Anticommuting sets for the transverse-field Ising model on an infinite strip of fused hexagons

Each site has a spin ½ with Pauli matrices X, Y, Z, and a string is a product of these. H is the sum of h over all shifts of the site numbers by multiples of 4. Enclose the ground-state energy per cell, e₀, for
  (a) h = −2Z₁Z₂ − 4Z₁Z₃ − 3Z₂Z₄ − 3Z₃Z₅ − 2Z₄Z₆ − 5X₁ − 2X₂ − 2X₃ − 2X₄
  (b) h = −Z₁Z₂ − Z₁Z₃ − Z₂Z₄ − Z₃Z₅ − Z₄Z₆ − 2X₁ − 2X₂ − 2X₃ − 2X₄
  (c) h = −Z₁Z₂ − Z₁Z₃ − Z₂Z₄ − 2Z₃Z₅ − 2Z₄Z₆ − 2X₁ − 2X₂ − 3X₃ − 3X₄

Bounds are rounded outwards (lower ones down, upper ones up). Percentages come from the rounded numbers as printed.

(a) Giving each term its own lowest eigenvalue, e₀ ≥ −25. After averaging the state over shifts, a string and its shifts have the same mean. These terms anticommute:
  Z₁Z₂ with X₁, X₂
  Z₁Z₃ with X₁, X₃
  Z₂Z₄ with X₂, X₄
  Z₃Z₅ with X₃, X₅
  Z₄Z₆ with X₄, X₆
A sum Σ aP of mutually anticommuting strings squares to Σ a², so it is at least −√(Σ a²). Splitting the terms into such groups,
  −5X₁ − 4Z₁Z₃ ≥ −√(25 + 16) = −√41
  −2X₂ − 2Z₁Z₂ ≥ −√(4 + 4) = −2√2
  −2X₃ − 3Z₃Z₅ ≥ −√(4 + 9) = −√13
  −2X₄ − 3Z₂Z₄ ≥ −√(4 + 9) = −√13
  −2Z₄Z₆ ≥ −2
and e₀ ≥ −2 − 2√2 − 2√13 − √41 ≥ −18.4427.

Putting a = ⟨P⟩ gives Σ⟨P⟩² ≤ 1 on any such set. These inequalities can be added with weights, even where the sets overlap. The weighted sets
  4 × {Z₁Z₂, X₁}
  8 × {Z₁Z₃, X₁}
  5 × {Z₂Z₄, X₂}
  1 × {Z₂Z₄, X₄}
  5 × {Z₃Z₅, X₃}
  1 × {Z₃Z₅, X₅}
  4 × {Z₄Z₆, X₄}
add up to 4⟨Z₁Z₂⟩² + 8⟨Z₁Z₃⟩² + 6⟨Z₂Z₄⟩² + 6⟨Z₃Z₅⟩² + 4⟨Z₄Z₆⟩² + 13⟨X₁⟩² + 5⟨X₂⟩² + 5⟨X₃⟩² + 5⟨X₄⟩² ≤ 28. By Cauchy–Schwarz, with each squared coupling divided by its coefficient in that sum,
  ⟨h⟩² ≤ 28·(4/4 + 16/8 + 9/6 + 9/6 + 4/4 + 25/13 + 4/5 + 4/5 + 4/5) = 20608/65,
so e₀ ≥ −17.8058.

For an upper bound, take these blocks side by side (unnormalized, with Z = 1 on ↑), repeated every four sites:
  4|↑⟩ + |↓⟩ on site 1, with ⟨X₁⟩ = 8/17, ⟨Z₁⟩ = 15/17
  6|↑⟩ + |↓⟩ on site 2, with ⟨X₂⟩ = 12/37, ⟨Z₂⟩ = 35/37
  6|↑⟩ + |↓⟩ on site 3, with ⟨X₃⟩ = 12/37, ⟨Z₃⟩ = 35/37
  5|↑⟩ + |↓⟩ on site 4, with ⟨X₄⟩ = 5/13, ⟨Z₄⟩ = 12/13
A term's mean is the product of its parts' means in the blocks. This gives ⟨h⟩ = −2·(15/17)·(35/37) − 4·(15/17)·(35/37) − 3·(35/37)·(12/13) − 3·(35/37)·(15/17) − 2·(12/13)·(35/37) − 5·(8/17) − 2·(12/37) − 2·(12/37) − 2·(5/13) = −603/37 ≤ −16.2972.

Hence −17.8058 ≤ e₀ ≤ −16.2972, a gap of 9.3% of the trial energy's depth below the spectrum's mean (at 0). A ring of 12 sites gives −16.367 (uncertified).

(b) Term by term, e₀ ≥ −13. Grouping the terms,
  −2X₁ − Z₁Z₂ ≥ −√(4 + 1) = −√5
  −2X₂ − Z₂Z₄ ≥ −√(4 + 1) = −√5
  −2X₃ − Z₁Z₃ ≥ −√(4 + 1) = −√5
  −2X₄ − Z₄Z₆ ≥ −√(4 + 1) = −√5
  −Z₃Z₅ ≥ −1
and e₀ ≥ −1 − 4√5 ≥ −9.9443.

The weighted sets
  2 × {Z₁Z₂, X₁}
  2 × {Z₁Z₂, X₂}
  3 × {Z₁Z₃, X₁}
  1 × {Z₁Z₃, X₃}
  3 × {Z₂Z₄, X₂}
  1 × {Z₂Z₄, X₄}
  4 × {Z₃Z₅, X₃}
  4 × {Z₄Z₆, X₄}
add up to 4⟨Z₁Z₂⟩² + 4⟨Z₁Z₃⟩² + 4⟨Z₂Z₄⟩² + 4⟨Z₃Z₅⟩² + 4⟨Z₄Z₆⟩² + 5⟨X₁⟩² + 5⟨X₂⟩² + 5⟨X₃⟩² + 5⟨X₄⟩² ≤ 20. By Cauchy–Schwarz,
  ⟨h⟩² ≤ 20·(1/4 + 1/4 + 1/4 + 1/4 + 1/4 + 4/5 + 4/5 + 4/5 + 4/5) = 89,
so e₀ ≥ −√89 ≥ −9.4340.

For an upper bound, start from the state with X₁ = X₂ = X₃ = X₄ = 1, repeated every four sites. With c = cos θ and s = sin θ, U = exp(iθG/2) has U†PU = cP + i·sPG if P anticommutes with G. Apply U, with all its repeats, in turn for
  G = Z₄Y₆, c₁ = 24/25, s₁ = 7/25
  G = Y₁Z₂, c₂ = 24/25, s₂ = 7/25
  G = Z₁Y₃, c₃ = 24/25, s₃ = 7/25
Only products of the fixed strings have nonzero means in the starting state, so ⟨Z₁Z₂⟩ = s₂ = 7/25, ⟨Z₁Z₃⟩ = s₃ = 7/25, ⟨Z₂Z₄⟩ = ⟨Z₃Z₅⟩ = 0, ⟨Z₄Z₆⟩ = s₁ = 7/25, ⟨X₁⟩ = c₂c₃ = 576/625, ⟨X₂⟩ = c₁c₂ = 576/625, ⟨X₃⟩ = c₃ = 24/25, ⟨X₄⟩ = c₁ = 24/25. This gives ⟨h⟩ = −7/25 − 7/25 − 7/25 − 2·(576/625) − 2·(576/625) − 2·(24/25) − 2·(24/25) = −8.3664.

Hence −9.4340 ≤ e₀ ≤ −8.3664, a gap of 13% of the trial energy's depth below the spectrum's mean (at 0). A ring of 12 sites gives −8.670.

(c) Term by term, e₀ ≥ −17. Grouping the terms,
  −2X₁ − Z₁Z₂ ≥ −√(4 + 1) = −√5
  −2X₂ − Z₂Z₄ ≥ −√(4 + 1) = −√5
  −3X₃ − 2Z₃Z₅ ≥ −√(9 + 4) = −√13
  −3X₄ − 2Z₄Z₆ ≥ −√(9 + 4) = −√13
  −Z₁Z₃ ≥ −1
and e₀ ≥ −1 − 2√5 − 2√13 ≥ −12.6833.

The weighted sets
  1 × {Z₁Z₂, X₁}
  1 × {Z₁Z₂, X₂}
  2 × {Z₁Z₃, X₁}
  2 × {Z₂Z₄, X₂}
  4 × {Z₃Z₅, X₃}
  4 × {Z₄Z₆, X₄}
add up to 2⟨Z₁Z₂⟩² + 2⟨Z₁Z₃⟩² + 2⟨Z₂Z₄⟩² + 4⟨Z₃Z₅⟩² + 4⟨Z₄Z₆⟩² + 3⟨X₁⟩² + 3⟨X₂⟩² + 4⟨X₃⟩² + 4⟨X₄⟩² ≤ 14. By Cauchy–Schwarz,
  ⟨h⟩² ≤ 14·(1/2 + 1/2 + 1/2 + 4/4 + 4/4 + 4/3 + 4/3 + 9/4 + 9/4) = 448/3,
so e₀ ≥ −8√21/3 ≥ −12.2203.

For an upper bound, take these blocks side by side, repeated every four sites:
  6|↑↑⟩ + 2|↑↓⟩ + 3|↓↑⟩ + 2|↓↓⟩ on sites 3 and 5, with ⟨X₃⟩ = 44/53, ⟨Z₃⟩ = ⟨Z₃Z₅⟩ = 27/53, ⟨X₅⟩ = 36/53, ⟨Z₅⟩ = 37/53
  6|↑↑⟩ + 2|↑↓⟩ + 3|↓↑⟩ + 2|↓↓⟩ on sites 4 and 6, with ⟨X₄⟩ = 44/53, ⟨Z₄⟩ = ⟨Z₄Z₆⟩ = 27/53, ⟨X₆⟩ = 36/53, ⟨Z₆⟩ = 37/53
This gives ⟨h⟩ = −(37/53)·(37/53) − (37/53)·(27/53) − (37/53)·(27/53) − 2·(27/53) − 2·(27/53) − 2·(36/53) − 2·(36/53) − 3·(44/53) − 3·(44/53) ≤ −10.9344.

Hence −12.2203 ≤ e₀ ≤ −10.9344, a gap of 12% of the trial energy's depth below the spectrum's mean (at 0). A ring of 12 sites gives −11.202.